The order of the low levels of LiHeH₂⁵⁺ (line, R = 0.8 bohr)

Two electrons move in the continuum around fixed nuclei: H(1), Li, He and H(2) lie on a line in that order, with spacing R, where R = 0.8. In atomic units Ĥ = h₁ + h₂ + 1/r₁₂, with h = −∇²/2 − 1/r_H(1) − 3/r_Li − 2/r_He − 1/r_H(2). Energies omit the nuclear repulsion, 2/0.8 + 3/0.8 + 6/0.8 + 2/1.6 + 3/1.6 + 1/2.4 ≈ 17.292. The point group is C∞v, of whose rotations about the z axis only multiples of 45° are used to sort the states. Levels are numbered 1¹Σ⁺, 2¹Σ⁺, … in each sector. How much of their order can be proved?

Bounds are rounded outwards (lower ones down, upper ones up). Gaps come from the printed numbers.

The states of h below −1.14 are counted by the eigenvalues above 1 of its Birman–Schwinger kernel. Expanding that in 2024 Sturmians, with a bound on the rest, shows that eigenvalue number 31 is at most 0.977, so there are only 30: 10×σ + 6×π + 3×δ + φ. Gaussian orbitals |i⟩ approximate those, and 3×σ + 2×π more allow for correlation. Bounds on their residuals prove h ≥ Σ eᵢ|i⟩⟨i| − 1.14(1 − P), where P projects on all 37. These are the main ones used below, with their radius about the centre of charge, their mean inverse distance from each kind of centre (which shows where they sit) and their e:

orbital | √⟨r²⟩ | ⟨1/r_H(1)⟩ | ⟨1/r_Li⟩ | ⟨1/r_He⟩ | ⟨1/r_H(2)⟩ | e
1σ | 0.602 | 1.11 | 2.89 | 1.56 | 0.72 | −9.019
2σ | 0.909 | 0.91 | 1.43 | 2.05 | 1.20 | −6.060
1π | 1.16 | 0.76 | 1.08 | 0.99 | 0.66 | −4.086
3σ | 1.46 | 1.27 | 1.10 | 0.82 | 0.78 | −3.926
4σ | 1.6 | 0.62 | 0.90 | 0.80 | 1.00 | −3.040
5σ | 1.8 | 0.75 | 0.74 | 0.99 | 0.69 | −2.846
2π | 1.7 | 0.67 | 0.71 | 0.73 | 0.68 | −2.648

Without repulsion a configuration has its bare energy, the sum of its e. A state with an electron outside P is only known to lie above −9.019 − 1.14 = −10.159, a ceiling on every bound from these orbitals. Bazley's projection restores part of the repulsion: by Cauchy–Schwarz, 1/r₁₂ is at least the operator that is (Q r₁₂ Q)⁻¹ on a set Q of configurations and 0 elsewhere, so that replacement lowers every level. Here Q holds all 1369 products, and the true Ĥ in the same space gives upper bounds (45 s). Each gap is relative to the level's distance below the one-electron ion at −9.017.

level | leading configuration (uncertified) | its bare energy | lower | upper | gap
1¹Σ⁺ | (1σ)² 97% | −9.019 − 9.019 = −18.038 | −16.434 | −16.304 | 1.8%
1³Σ⁺ | 1σ 2σ 99% | −9.019 − 6.060 = −15.079 | −14.147 | −14.119 | 0.55%
2¹Σ⁺ | 1σ 2σ 95% | −9.019 − 6.060 = −15.079 | −13.768 | −13.649 | 2.6%
1³Π | 1σ 1π 98% | −9.019 − 4.086 = −13.105 | −12.235 | −12.210 | 0.78%
2³Σ⁺ | 1σ 3σ 98% | −9.019 − 3.926 = −12.945 | −12.175 | −12.155 | 0.64%
1¹Π | 1σ 1π 96% | −9.019 − 4.086 = −13.105 | −12.113 | −12.054 | 1.9%
3¹Σ⁺ | 1σ 3σ 94% | −9.019 − 3.926 = −12.945 | −12.049 | −11.976 | 2.5%
3³Σ⁺ | 1σ 4σ 96% | −9.019 − 3.040 = −12.059 | −11.390 | −11.363 | 1.2%
4¹Σ⁺ | 1σ 4σ 76% | −9.019 − 3.040 = −12.059 | −11.339 | −11.296 | 1.9%
4³Σ⁺ | 1σ 5σ 94% | −9.019 − 2.846 = −11.865 | −11.239 | −11.213 | 1.2%
5¹Σ⁺ | 1σ 5σ 72% | −9.019 − 2.846 = −11.865 | −11.219 | −11.157 | 2.9%
2³Π | 1σ 2π 97% | −9.019 − 2.648 = −11.667 | −11.036 | −11.011 | 1.3%
2¹Π | 1σ 2π 95% | −9.019 − 2.648 = −11.667 | −11.025 | −10.995 | 1.5%

The same calculation puts every other level at −10.964 or above, so exactly 5·1 + 2·2 + 4·3 + 2·6 = 33 states lie lower, counting each level's spin and spatial degeneracy. The proved order is 1¹Σ⁺ < 1³Σ⁺ < 2¹Σ⁺ < 1³Π < 2³Σ⁺ < 1¹Π < 3¹Σ⁺ < 3³Σ⁺ < 4¹Σ⁺ < {4³Σ⁺, 5¹Σ⁺} < {2³Π, 2¹Π}, with overlapping enclosures in braces. Repulsion puts 2³Σ⁺ below 1¹Π, although 1σ 3σ starts 0.160 above 1σ 1π.

Separate Temple–Lehmann bounds with correlated Gaussians narrow 1¹Σ⁺ to [−16.3146805, −16.3146230], 1³Σ⁺ to [−14.121667, −14.121516], 2¹Σ⁺ to [−13.66141, −13.66057] and 1³Π to [−12.213472, −12.212752].

Where one configuration makes up at least half of both a triplet and a singlet of the same symmetry, the best of these enclosures test Hund's rule. The means are those of the pure configuration in each spin:

configuration | levels | ⟨r₁₂⟩ | ⟨1/r₁₂⟩ | singlet − triplet | lower level
1σ 2σ | 1³Σ⁺, 2¹Σ⁺ | 1.18, 0.905 | 0.980, 1.52 | [0.460106, 0.461097] | triplet
1σ 1π | 1³Π, 1¹Π | 1.27, 1.14 | 0.928, 1.14 | [0.099752, 0.159472] | triplet
1σ 3σ | 2³Σ⁺, 3¹Σ⁺ | 1.44, 1.38 | 0.817, 1.04 | [0.106, 0.199] | triplet
1σ 4σ | 3³Σ⁺, 4¹Σ⁺ | 1.65, 1.63 | 0.722, 0.836 | [0.024, 0.094] | triplet
1σ 5σ | 4³Σ⁺, 5¹Σ⁺ | 1.82, 1.80 | 0.671, 0.754 | [−0.006, 0.082] | undecided
1σ 2π | 2³Π, 2¹Π | 1.72, 1.71 | 0.686, 0.721 | [−0.014, 0.041] | undecided